Beyond T2 with three-electron density matrices: H₂SiS, (8e, 7o)

The model geometry is planar C2v, with these bond lengths in Å: Si–S 1.95; each Si–H 1.49. Angle: H1–Si–H2 110°. H is the Coulomb Hamiltonian of 8 electrons in the 7 natural orbitals of a ¹A₁ CASSCF/cc-pVDZ solution, with 12 inner orbitals (7 a₁, 2 b₁, 3 b₂) kept full. This finite model is defined by its integrals in double precision, and its lower bounds say nothing about the continuum.

Orbitals (C2v labels; main atomic weights):
1 (a₁): σ(Si–S); S 3p 67%, Si 3s 12%
2 (a₁): σ(Si–H); H 1s 48%, Si 3s 34%
3 (b₂): σ(Si–H); H 1s 62%, Si 3p 35%
4 (b₁): π(Si–S); S 3p 69%, Si 3p 30%
5 (b₁): π*(Si–S); Si 3p 64%, S 3p 31%
6 (a₁): σ*(Si–S, Si–H); H 1s 43%, Si 3s 43%
7 (b₂): σ*(Si–H); Si 3p 50%, H 1s 36%

The determinant Φ with occupations |2222000⟩ lies at −687.6239 hartree. E is H's lowest singlet eigenvalue, in millihartree (mEh) from there, and −E will be called the correlation energy. How much of the gap that the two-electron conditions leave do the four three-electron conditions close, and which of them matter?

Energy bounds are rounded outwards (lower ones down, upper ones up). The gaps and percentages that follow come from the printed numbers.

⟨H⟩ is linear in the one- and two-electron density matrices (the moments), so its minimum under conditions that every state obeys is a lower bound, here certified in interval arithmetic. The minimizing moments are called the optimum. With annihilators a, occupations n = a†a and their total N, ⟨B†B⟩ ≥ 0 for any linear combination B of monomials aa (D), a†a† (Q) or a†a (G). For aaa (T1) or a†aa (T2), the three-electron terms cancel in ⟨B†B + BB†⟩ ≥ 0. The moments are spin-invariant, and obey the sum rules ⟨X(N − 8)⟩ = ⟨XS_z⟩ = 0 for X = 1 or a†a.

Full CI (142 ¹A₁ functions) gives a state Ψ with the leading weights |2222000⟩ 0.945, |2220200⟩ 0.027, |2112011⟩ 0.0081, |2202020⟩ 0.0056, |1221110⟩ 0.0036, |2022020⟩ 0.0025. Ψ proves E ≤ −49.4276 and is numerically exact, so a lower bound's gap to that is its own slack. With two-electron moments alone:
conditions | E ≥ | gap | gap over −E | seconds
DQG | −53.82 | 4.3924 | 8.9% | 0.1
DQG+T1 | −50.917 | 1.4894 | 3.0% | 0.2
DQG+T1+T2 | −49.4823 | 0.0547 | 0.11% | 0.9

T1 and T2 each ask only that a sum of two squares be positive. With three-electron moments as further unknowns, each square can be held positive alone: ⟨B†B⟩ ≥ 0 for B of type aaa (D3) and a†a†a† (Q3), which add up to T1, and a†aa (E3) and a†a†a (F3), which add up to T2. The sum rules, now also with X = a†a†aa, tie the 56 electron triples to the 28 pairs. The unknowns grow from 209 to 2,027, and the new conditions are matrices of these sizes, by spatial symmetry.
operators | a₁ | a₂ | b₁ | b₂
D3, Q3, spin 1/2 | 32 | 24 | 28 | 28
D3, Q3, spin 3/2 | 7 | 12 | 8 | 8
E3, F3, spin 1/2 | 99 | 72 | 86 | 86
E3, F3, spin 3/2 | 39 | 36 | 36 | 36

Each line below adds some of them to DQG+T1+T2. An eigenvalue is the least value of a condition's mean square over B with coefficients of norm 1, and the last column has those below −10⁻⁵ of the conditions left out, at the optimum found. That optimum is uncertified. Its three-electron moments do not enter ⟨H⟩ and need not be unique, so one violated inequality can sometimes be mended at no cost, even where the whole condition cannot.
added | E ≥ | gap over −E | share of the DQG+T1+T2 gap closed | seconds | eigenvalues
D3 and Q3 | −49.4792 | 0.10% | 5.7% | 10 | E3 −0.00095, F3 −0.00084
E3 | −49.4564 | 0.058% | 47% | 12 | Q3 −0.00032, F3 −0.00048
F3 | −49.4422 | 0.030% | 73% | 17 | D3 −0.00009, E3 −0.00022
E3 and F3 | −49.4303 | 0.0055% | 95% | 19 | –
all four | −49.4300 | 0.0049% | 96% | 22 | –

With D3 and Q3, the optimum violates E3, for example on orbitals 2, 3 [σ(Si–H)], 5 [π*(Si–S)], 6 [σ*(Si–S, Si–H)] and 7 [σ*(Si–H)]. Take B₁ = a†₃↓a₆↑a₅↓ and B₂ = a†₂↓a₇↑a₅↓.
rounded mean of | Ψ | optimum
B₁†B₁ = (1−n₃↓)n₅↓n₆↑ = n₅↓n₆↑ − n₃↓n₅↓n₆↑ | 0.000290 | 0.000249
B₂†B₂ = (1−n₂↓)n₅↓n₇↑ | 0.000112 | 0.000075
B₁†B₂ = −n₅↓a†₂↓a†₆↑a₇↑a₃↓ | 0.000165 | 0.000191
In the last column the cross term's size exceeds the Cauchy–Schwarz limit √(0.000249×0.000075) = 0.000137. For B = B₁ − B₂, ⟨B†B⟩ = 0.000249 + 0.000075 − 2×0.000191 = −0.000058, against 0.000072 in Ψ. T2 lets this pass, because the optimum's ⟨BB†⟩ is about 1.9, which makes up for it. Imposing this 2×2 block alone gains next to nothing.

With E3, the optimum violates F3, for example on orbitals 1 [σ(Si–S)], 2 [σ(Si–H)] and 4 [π(Si–S)]. For B = a†₁↑a†₂↑a₄↓, B†B = (1−n₁↑)(1−n₂↑)n₄↓ = n₄↓ − n₁↑n₄↓ − n₂↑n₄↓ + n₁↑n₂↑n₄↓ has the mean 0.00002 in Ψ, but −0.00005 in that optimum. T2 lets this pass, because the optimum's ⟨BB†⟩ is about 0.029, which makes up for it. Imposing this inequality alone gains next to nothing.

The optima can be compared with Ψ. In this selection, n with no arrow counts both spins, and S is an orbital's spin.
rounded mean of | Ψ | all four | DQG+T1+T2 | DQG
n₁ | 1.992 | 1.992 | 1.992 | 1.987
n₂ | 1.983 | 1.983 | 1.983 | 1.980
n₃ | 1.975 | 1.975 | 1.975 | 1.974
n₄ | 1.939 | 1.939 | 1.939 | 1.936
n₅ | 0.065 | 0.065 | 0.065 | 0.073
n₆ | 0.031 | 0.031 | 0.031 | 0.033
n₇ | 0.015 | 0.015 | 0.015 | 0.017
a†₅↑a†₅↓a₄↓a₄↑ | −0.164 | −0.164 | −0.164 | −0.162
a†₆↑a†₆↓a₃↓a₃↑ | −0.075 | −0.075 | −0.075 | −0.075
a†₆↑a†₆↓a₂↓a₂↑ | −0.051 | −0.051 | −0.051 | −0.050
S₆·S₇ | −0.006 | −0.006 | −0.006 | −0.006
S₂·S₃ | −0.006 | −0.006 | −0.006 | −0.006

So −49.4300 ≤ E ≤ −49.4276. The three-electron conditions divide the gap by about 0.0547/0.0024 = 23, for 24 times the run time.